The scattering length of the finite-range potential r(1 − r³)² in the s wave, bounded by its Born series

In the continuum in three dimensions, H = −∇² + g v(r) (ħ = 1, mass ½), with v(r) = r(1 − r³)² for r < 1 and v = 0 beyond. At zero energy and ℓ = 0 the radial function R approaches 1 − a/r. How tightly do N Born terms confine a at g = −8.6 and g = 250, and what changes with ℓ = 1?

Bounds are rounded outwards (lower ones down, upper ones up), as is the limit on the eigenvalues x, but coefficients in formulas go to the nearest. Percentages, except shares of μ, come from the printed numbers.

Expand R = Σ(−g)ⁿfₙ from the free solution f₀ = 1. Later orders are bounded and solve −fₙ₊₁″ − 2fₙ₊₁′/r = v fₙ with fₙ₊₁′(1) = −fₙ₊₁(1). Then a = m₀g − m₁g² + m₂g³ − …, with mₙ = fₙ₊₁(1).

v f₀ = r − 2r⁴ + r⁷
f₁ = 1/9 − r³/12 + r⁶/21 − r⁹/90
m₀ = 9/140 ≈ 0.06428571
v f₁ = r/9 − 11r⁴/36 + 41r⁷/126 − 239r¹⁰/1260 + 22r¹³/315 − r¹⁶/90
f₂ = 2381/226800 − r³/108 + 11r⁶/1512 − 41r⁹/11340 + 239r¹²/196560 − 11r¹⁵/37800 + r¹⁸/30780
m₁ = 81/13832 ≈ 0.005855986
m₂ ≈ 0.0005410361, m₃ ≈ 0.00005004369, m₄ ≈ 4.629326×10⁻⁶, m₅ ≈ 4.282431×10⁻⁷, m₆ ≈ 3.961535×10⁻⁸

These are moments of a positive measure μ on the eigenvalues x of the Birman–Schwinger kernel K = √v (−∇²)⁻¹ √v, and a = ∫ g dμ/(1 + gx). Here Tr K = 1/9 ≈ 0.11111, which exceeds each x, so 0 < x < 1/9. For g > −9, Jensen's inequality for dμ shows that (9g/140)/(1 + 45g/494) is below a for repulsion and above it for attraction. For x dμ it gives a ≤ 9g/140 − (81g²/13832)/(1 + 0.0923903g). For (1 − 9x)dμ, whose mean is (m₁ − 9m₂)/(m₀ − 9m₁) ≈ 0.0851904, it gives a ≥ 0.0496464g/(1 + 0.0851904g) + 0.0146393g/(1 + g/9). With m₀m₂ − m₁² ≈ 4.8832×10⁻⁷, m₀m₃ − m₁m₂ ≈ 4.8794×10⁻⁸ and m₁m₃ − m₂² ≈ 3.3511×10⁻¹⁰, the two-point Gauss rule sharpens the first formula to (9g/140 + 0.000567683g²)/(1 + 0.0999237g + 0.000686248g²). Decimals are shown rounded, while these formulas, the Born sums and the bounds use unrounded ones. The tables use such rules for N moments, fixing nodes at the ends of the range as needed (Radau, Lobatto), and gaps are relative to a as found by direct integration.

At g = −8.6 the sector has no bound state, since 8.6 < 9:
N | Born sum | lower | upper | gap
1 | −0.5529 | −12.44 | −0.55 | 445%
2 | −0.9860 | −10.30 | −2.55 | 290%
3 | −1.330 | −4.43 | −2.6610 | 66%
4 | −1.604 | −2.83 | −2.668979 | 6.0%
5 | −1.822 | −2.6707 | −2.6690544 | 0.062%
6 | −1.995 | −2.669091 | −2.669056045 | 0.0013%
Direct integration (uncertified) gives −2.669056055, so the four-term sum misses by 40% and the Gauss rule by 0.0029%.

At g = 250 the series diverges, its radius being below m₀/m₁ ≈ 10.98:
N | Born sum | lower | upper | gap
1 | 16.07 | 0.558 | 16.1 | 2060%
2 | −349.9 | 0.676 | 3.36 | 355%
3 | 8104 | 0.683 | 0.884 | 27%
4 | −187400 | 0.7485 | 0.870 | 16%
5 | 4333000 | 0.7489 | 0.7595 | 1.4%
6 | −1.002×10⁸ | 0.75554 | 0.7593 | 0.50%
7 | 2.318×10⁹ | 0.75556 | 0.755919 | 0.047%
Direct integration (uncertified) gives 0.755846, so the upper bound has 94% of the slack at N = 4. The hard sphere's a ≤ 1 beats the upper bound up to N = 2.

With ℓ = 1, R approaches r − a/r², R/r = Σ(−g)ⁿfₙ, f₀ = 1 and −fₙ₊₁″ − 4fₙ₊₁′/r = v fₙ with fₙ₊₁′(1) = −3fₙ₊₁(1):
v f₀ = r − 2r⁴ + r⁷
f₁ = 1/27 − r³/18 + r⁶/27 − r⁹/108
m₀ = 1/108 ≈ 0.009259259
v f₁ = r/27 − 7r⁴/54 + 5r⁷/27 − 5r¹⁰/36 + r¹³/18 − r¹⁶/108
f₂ = 19/19440 − r³/486 + 7r⁶/2916 − 5r⁹/2916 + r¹²/1296 − r¹⁵/4860 + r¹⁸/40824
m₁ = 1/5103 ≈ 0.0001959632
v f₂ = 19r/19440 − 13r⁴/3240 + 437r⁷/58320 − 25r¹⁰/2916 + 77r¹³/11664 − 101r¹⁶/29160 + 493r¹⁹/408240 − 13r²²/51030 + r²⁵/40824
f₃ = 1363/57868020 − 19r³/349920 + 13r⁶/174960 − 437r⁹/6298560 + 5r¹²/104976 − 77r¹⁵/3149280 + 101r¹⁸/11022480 − 493r²¹/205752960 + 13r²⁴/33067440 − r²⁷/33067440
m₂ = 1187/264539520 ≈ 4.487042×10⁻⁶
m₃ ≈ 1.042367×10⁻⁷
Now Tr K = 1/27 ≈ 0.037037 and Tr K² = 17/29160 ≈ 0.00058299, so 0 < x < 1/41. For g > −41, 0.00204647g/(1 + 3173g/324000) + 0.00721279g/(1 + g/41) ≤ a ≤ g/108 − (g²/5103)/(1 + 1187g/51840). At g = −8.6 that is −0.097713 ≤ a ≤ −0.097676, around the integrated −0.09769019, a gap of 0.038% instead of 66%. The Gauss rule (g/108 + 0.0000568072g²)/(1 + 66298g/2428569 + 0.0000931604g²) gives a ≤ −0.09769007. Numerically, the largest x is 1/42.87 instead of 1/10.81, and its share of μ 89% instead of 98%.